Hydrogen in a hard sphere with a cubic field

In atomic units and without spin, H = ½p² − 1/r − 0.05(x⁴ + y⁴ + z⁴ − 3x²y² − 3y²z² − 3z²x²) in the continuum ball r < 3, with ψ = 0 at its wall. Enclose E, the lowest level with L_z ≡ 2 mod 4, odd parity in y and odd parity in z. Levels are counted within that sector.

Bounds are rounded outwards (lower ones and floors down, upper ones up). Gaps come from the printed numbers.

Split off U = −0.05(x⁴ + y⁴ + z⁴ − 3x²y² − 3y²z² − 3z²x²), which is at least −4.05 in the ball. The rest separates, and local energies bound its first levels:
level | orbital (m) | at least | with U = −4.05
1 | 4f (2) | 2.203 | −1.847
2 | 6h (2) | 4.398 | 0.348
3 | 5f (2) | 5.405 | 1.355
4 | 8k (2) | 7.109 | 3.059
5 | 8k (6) | 7.109 | 3.059
6 | 7h (2) | 8.786 | 4.736
7 | 6f (2) | 9.718 | 5.668

Try f = r³(3 − r)Y(3, 2), where Y(ℓ, m) are normalized spherical harmonics with Condon–Shortley signs, taken real and going as sin mφ.
  (x⁴ + y⁴ + z⁴ − 3x²y² − 3y²z² − 3z²x²)Y(3, 2) = r⁴[−(4/11)Y(3, 2) + (5√858/858)Y(7, 6) + (5√6/66)Y(7, 2)], and ⟨r⁴⟩ = 2673/91.
With ⟨½p²⟩ = 55/18 and ⟨1/r⟩ = 11/24, E ≤ 55/18 − 11/24 + 243/455 ≤ 3.132, and the variance is 6.018. Temple's bound E ≥ ⟨H⟩ − variance/(ρ − ⟨H⟩) needs a floor ρ under level 2 but above ⟨H⟩, and 0.348 is too low.

To raise it, replace U by sU − 4.05(1 − s), so that every level rises with s. A floor ρ for one level then stays valid at larger s. There, each negative root of (H − ρ)v = μ(H − ρ)²v in a basis gives a floor ρ + 1/μ for one of the levels below (Lehmann). With 100 polynomials, and each s chosen beforehand from their Ritz values:
s | floor used | new floors, from level 1 | seconds, given the matrices
0.2 | 5.668 for level 7 | −0.963, 1.197, 2.228, 3.873, 3.910, 5.576 | 0.005
0.55 | 5.576 for level 6 | 0.577, 2.673, 3.748, 5.293, 5.394 | 0.004
0.9 | 5.293 for level 4 | 2.108, 4.136, 5.254 | 0.004
1 | 5.254 for level 3 | 2.544, 4.551 | 0.007
With ρ = 4.551 as the floor for level 2, the single function f gives about 3.1313 − 6.018/1.420, so E ≥ −1.2. Two orthogonal functions, each normalized, do better:
function | row of H | row of H² | coefficient
r³(3 − r)Y(3, 2) | 3.1313, 1.6368 | 15.823, 30.260 | 15
r³(3 − r)(r − 9/4)Y(3, 2) | 1.6368, 7.3978 | 30.260, 110.215 | −4
That mixture has ⟨H⟩ ≈ 626.4913/241 ≈ 2.5995, ⟨H²⟩ ≈ 1692.415/241 ≈ 7.022 and variance 0.265, so 2.46 ≤ E ≤ 2.60.

Lehmann's lower bound is Temple's for the best mixture. Here it and Ritz's upper bound use polynomials in r, x, y and z that vanish at the wall, and Δ ≈ 2.01 is the distance to level 2.
degree | functions | Lehmann from 4.551 | Ritz | gap/Δ | seconds, given the matrices
4 | 1 | −1.2 | 3.2 | 2.2 | 0.004
5 | 2 | 2.46 | 2.58 | 0.060 | 0.005
6 | 4 | 2.513 | 2.566 | 0.026 | 0.004
7 | 6 | 2.519 | 2.564 | 0.022 | 0.003
8 | 10 | 2.525 | 2.552 | 0.013 | 0.003
10 | 20 | 2.54415 | 2.54485 | 3.5e-4 | 0.003
12 | 35 | 2.54445 | 2.54477 | 1.6e-4 | 0.004
14 | 56 | 2.5447327 | 2.5447367 | 2.0e-6 | 0.004
17 | 100 | 2.54473627 | 2.54473640 | 6.5e-8 | 0.007
The first floor, 0.348, is below E itself.

The best function has ⟨x⁴ + y⁴ + z⁴ − 3x²y² − 3y²z² − 3z²x²⟩ ≈ −6.14 (f has −10.7), and its largest weights are 0.99597 on Y(3, 2), 0.00217 on Y(7, 2), 0.00184 on Y(7, 6), 1.1e-5 on Y(9, 6) and 3.1e-6 on Y(11, 2) (uncertified).

Scaling the applied field:
factor | steps in s | level 2's floor before | after | lower | upper
0.1 | 1 | 3.993 | 4.418 | 2.24092 | 2.24094
0.3 | 1 | 3.183 | 4.455 | 2.31330 | 2.31331
0.7 | 2 | 1.563 | 4.516 | 2.44962 | 2.44963
1 | 4 | 0.348 | 4.551 | 2.54473 | 2.54474
1.3 | 5 | −0.867 | 4.575 | 2.63392 | 2.63393